Kerr modes with frequency doubling on a single bond

The a are boson annihilation operators, with no limit on the numbers n = a†a. Enclose the lowest eigenvalue E₀ of
  (a) H = −4a₁†a₁ − 2a₂†a₂ + a₁†²a₁² + 3a₂†²a₂² − (8a₁² + 8a₂² + 4a₂†²a₁ + h.c.)
  (b) H = −4a₁†a₁ − 4a₂†a₂ + a₁†²a₁² + a₂†²a₂² − (3a₁² + 3a₂² + 4a₂†²a₁ + h.c.)
  (c) H = 2a₁†a₁ + 2a₂†a₂ + 3a₁†²a₁² + 3a₂†²a₂² − (12a₁² + 12a₂² + 6a₂†²a₁ + h.c.)
  (d) H = −4a₁†a₁ − 4a₂†a₂ + a₁†²a₁² + a₂†²a₂² − (2a₁² + 2a₂² + 4a₂†²a₁ + h.c.)

Bounds are rounded outwards (lower ones down, upper ones up). Percentages come from the rounded numbers as printed.

(a) With |A|² = A†A, put each term that changes the n's into a square:
  (4/3)|3a₁ − a₂²|² = 12a₁†a₁ + (4/3)a₂†²a₂² − (4a₂†²a₁ + h.c.)
  (2/3)|−12 + a₁²|² = 96 + (2/3)a₁†²a₁² − (8a₁² + h.c.)
  (4/11)|−11 + 2a₂²|² = 44 + (16/11)a₂†²a₂² − (8a₂² + h.c.)
Since a†²a² = n(n − 1), what is left is −140 and a function of each whole number n:
  (1/3)n₁(n₁ − 1) − 16n₁ ≥ −200, at n₁ = 24
  (7/33)n₂(n₂ − 1) − 2n₂ ≥ −190/33, at n₂ = 5
The squares are nonnegative, so adding all this gives E₀ ≥ −345.7576.

For an upper bound, take coherent states with α = (3.8, 2.8), which replace each a and a† by its α. Then ⟨H⟩ = −4·14.44 − 2·7.84 + 208.5136 + 3·61.4656 − 16·14.44 − 16·7.84 − 8·29.792 = −275.3456.

Hence −345.7576 ≤ E₀ ≤ −275.3456, a gap of 26% of the trial energy's depth below the vacuum (at 0). Numerically (uncertified) E₀ ≈ −276.3881, so the lower bound has 99% of the slack.

(b) Take
  (2/3)|6a₁ − a₂²|² = 24a₁†a₁ + (2/3)a₂†²a₂² − (4a₂†²a₁ + h.c.)
  (1/4)|−12 + a₁²|² = 36 + (1/4)a₁†²a₁² − (3a₁² + h.c.)
  (1/4)|−12 + a₂²|² = 36 + (1/4)a₂†²a₂² − (3a₂² + h.c.)
What is left is −72 and
  (3/4)n₁(n₁ − 1) − 28n₁ ≥ −551/2, at n₁ = 19
  (1/12)n₂(n₂ − 1) − 4n₂ ≥ −50, at n₂ = 24
So E₀ ≥ −795/2 = −397.5.

For an upper bound, take coherent states with α = (4, 4.5). Then ⟨H⟩ = −4·16 − 4·20.25 + 256 + 410.0625 − 6·16 − 6·20.25 − 8·81 = −344.4375.

Hence −397.5 ≤ E₀ ≤ −344.4375, a gap of 15% of the trial energy's depth below the vacuum (at 0). Numerically E₀ ≈ −349.2681, so the lower bound has 91% of the slack.

(c) Take
  (3/2)|4a₁ − a₂²|² = 24a₁†a₁ + (3/2)a₂†²a₂² − (6a₂†²a₁ + h.c.)
  (3/2)|−8 + a₁²|² = 96 + (3/2)a₁†²a₁² − (12a₁² + h.c.)
  (3/2)|−8 + a₂²|² = 96 + (3/2)a₂†²a₂² − (12a₂² + h.c.)
What is left is −192 and
  (3/2)n₁(n₁ − 1) − 22n₁ ≥ −92, at n₁ = 8
  2n₂ ≥ 0, at n₂ = 0
So E₀ ≥ −284.

For an upper bound, take coherent states with α = (2.5, 3). Then ⟨H⟩ = 2·6.25 + 2·9 + 3·39.0625 + 3·81 − 24·6.25 − 24·9 − 12·22.5 = −245.3125.

Hence −284 ≤ E₀ ≤ −245.3125, a gap of 16% of the trial energy's depth below the vacuum (at 0).

(d) Take
  (2/3)|6a₁ − a₂²|² = 24a₁†a₁ + (2/3)a₂†²a₂² − (4a₂†²a₁ + h.c.)
  (1/6)|−12 + a₁²|² = 24 + (1/6)a₁†²a₁² − (2a₁² + h.c.)
  (1/6)|−12 + a₂²|² = 24 + (1/6)a₂†²a₂² − (2a₂² + h.c.)
What is left is −48 and
  (5/6)n₁(n₁ − 1) − 28n₁ ≥ −748/3, at n₁ = 17
  (1/6)n₂(n₂ − 1) − 4n₂ ≥ −26, at n₂ = 12
So E₀ ≥ −970/3 ≥ −323.3334.

For an upper bound, take coherent states with α = (4, 4.5). Then ⟨H⟩ = −4·16 − 4·20.25 + 256 + 410.0625 − 4·16 − 4·20.25 − 8·81 = −271.9375.

Hence −323.3334 ≤ E₀ ≤ −271.9375, a gap of 19% of the trial energy's depth below the vacuum (at 0). Numerically E₀ ≈ −280.2792, so the lower bound has 84% of the slack.